Bazley's bounds for two electrons on a sphere

Two electrons on the surface of a sphere in ℝ³ have H = −½(∇₁² + ∇₂²) + V, with V = 0.8/r along the chord r, for unit radius. For a radius of 0.8 bohr the energy is E/0.64 hartree. E is the lowest level of symmetry ³D°, whose states are functions of r times (x₁y₂ − x₂y₁)(z₁ + z₂) + (x₁z₂ − x₂z₁)(y₁ + y₂).

Bounds are rounded outwards (lower ones down, upper ones up). Gaps and other percentages come from the printed numbers.

Write the state as f(r) times the free state with orbital momenta 1 and 2. On f, H = 4 + K + V, and means ⟨…⟩ have the weight r³(4 − r²)² on [0, 2]. Here Krᵏ = ¼k(k + 8) rᵏ − k(k + 2) rᵏ⁻², so Kr² = −8 + 5r² and Kr⁴ = −24r² + 12r⁴. ⟨Krᵏ⟩ = 0 and ⟨r⟩ = 128/105 give ⟨r⁻¹⟩ = 32/35, ⟨r²⟩ = 8/5, ⟨r³⟩ = 512/231, ⟨r⁴⟩ = 16/5, ⟨r⁵⟩ = 2048/429, ⟨r⁶⟩ = 256/35, ⟨r⁷⟩ = 8192/715, ⟨r⁸⟩ = 128/7 and ⟨r⁹⟩ = 32768/1105.

K has eigenfunctions f₀ = 1, f₁ = 1 − (5/8)r² and f₂ = 1 − (3/2)r² + (7/16)r⁴, at 0, 5 and 12, and ⟨f₁²⟩ = ⟨1 − (5/4)r² + (25/64)r⁴⟩ = 1 − 2 + 5/4 = 1/4 and ⟨f₂²⟩ = ⟨1 − 3r² + (25/8)r⁴ − (21/16)r⁶ + (49/256)r⁸⟩ = 1 − 24/5 + 10 − 48/5 + 7/2 = 1/10. If P projects on the first n, Schwarz's inequality gives Bazley's V ≥ P(PV⁻¹P)⁻¹P. K plus this smaller operator is an n × n matrix with all other levels untouched, so its levels are lower bounds. V⁻¹ = r/0.8 needs
⟨f₀|r|f₀⟩ = ⟨r⟩ = 128/105
⟨f₀|r|f₁⟩ = ⟨r − (5/8)r³⟩ = 128/105 − 320/231 = −64/385
⟨f₁|r|f₁⟩ = ⟨r − (5/4)r³ + (25/64)r⁵⟩ = 128/105 − 640/231 + 800/429 = 224/715
⟨f₀|r|f₂⟩ = ⟨r − (3/2)r³ + (7/16)r⁵⟩ = 128/105 − 256/77 + 896/429 = −256/15015
⟨f₁|r|f₂⟩ = ⟨r − (17/8)r³ + (11/8)r⁵ − (35/128)r⁷⟩ = 128/105 − 1088/231 + 256/39 − 448/143 = −128/2145
⟨f₂|r|f₂⟩ = ⟨r − 3r³ + (25/8)r⁵ − (21/16)r⁷ + (49/256)r⁹⟩ = 128/105 − 512/77 + 6400/429 − 10752/715 + 6272/1105 = 1536/12155.
Normalized, V⁻¹ ≈ [[1.524, −0.4156, −0.06739], [−0.4156, 1.566, −0.4718], [−0.06739, −0.4718, 1.580]], which is inverted before rounding.
n = 1 gives the level 0.8/(128/105) ≈ 0.656 < 5, so E − 4 ≥ 0.656.
For n = 2, inverting and adding K gives [[0.7074, 0.1877], [0.1877, 5.6882]], with lowest eigenvalue 3.1978 − √(2.4904² + 0.1877²) ≈ 0.700 < 12, so E − 4 ≥ 0.700.
For n = 3, inverting and adding K gives [[0.7206, 0.2202, 0.0965], [0.2202, 5.7688, 0.2390], [0.0965, 0.2390, 12.7086]], with lowest eigenvalue 0.710 < 21, so E − 4 ≥ 0.710.

From above, ⟨1/r − (5/8)r⟩ = 32/35 − 16/21 = 16/105 and ⟨1/r − (5/4)r + (25/64)r³⟩ = 32/35 − 32/21 + 200/231 = 296/1155 give the Ritz matrix [[0.7314, 0.2438], [0.2438, 5.8201]], with lowest eigenvalue 3.27575 − √(2.54435² + 0.2438²) ≈ 0.720. Here are the bounds on E − 4, with gaps relative to V's shift of this level, about 0.718.
n | lower | upper | gap
1 | 0.656 | 0.732 | 11%
2 | 0.700 | 0.720 | 2.8%
4 | 0.7139 | 0.7182 | 0.60%
8 | 0.71723 | 0.71801 | 0.11%
16 | 0.71786 | 0.71799 | 0.018%
32 | 0.717969 | 0.717987 | 0.0025%
The last step divides the gap by 0.018/0.0025 ≈ 7.2 ≈ 2^2.8, and 95% of the rest is the lower bound's, measured from the middle of the final enclosure. Even functions miss the cusp f′(0)/f(0) = 4/15. Inner projections and Rayleigh–Ritz on 6 powers of r, odd ones included (20 ms), give 0.7179860395 ≤ E − 4 ≤ 0.7179860424. Altogether 4.7179860395 ≤ E ≤ 4.7179860424.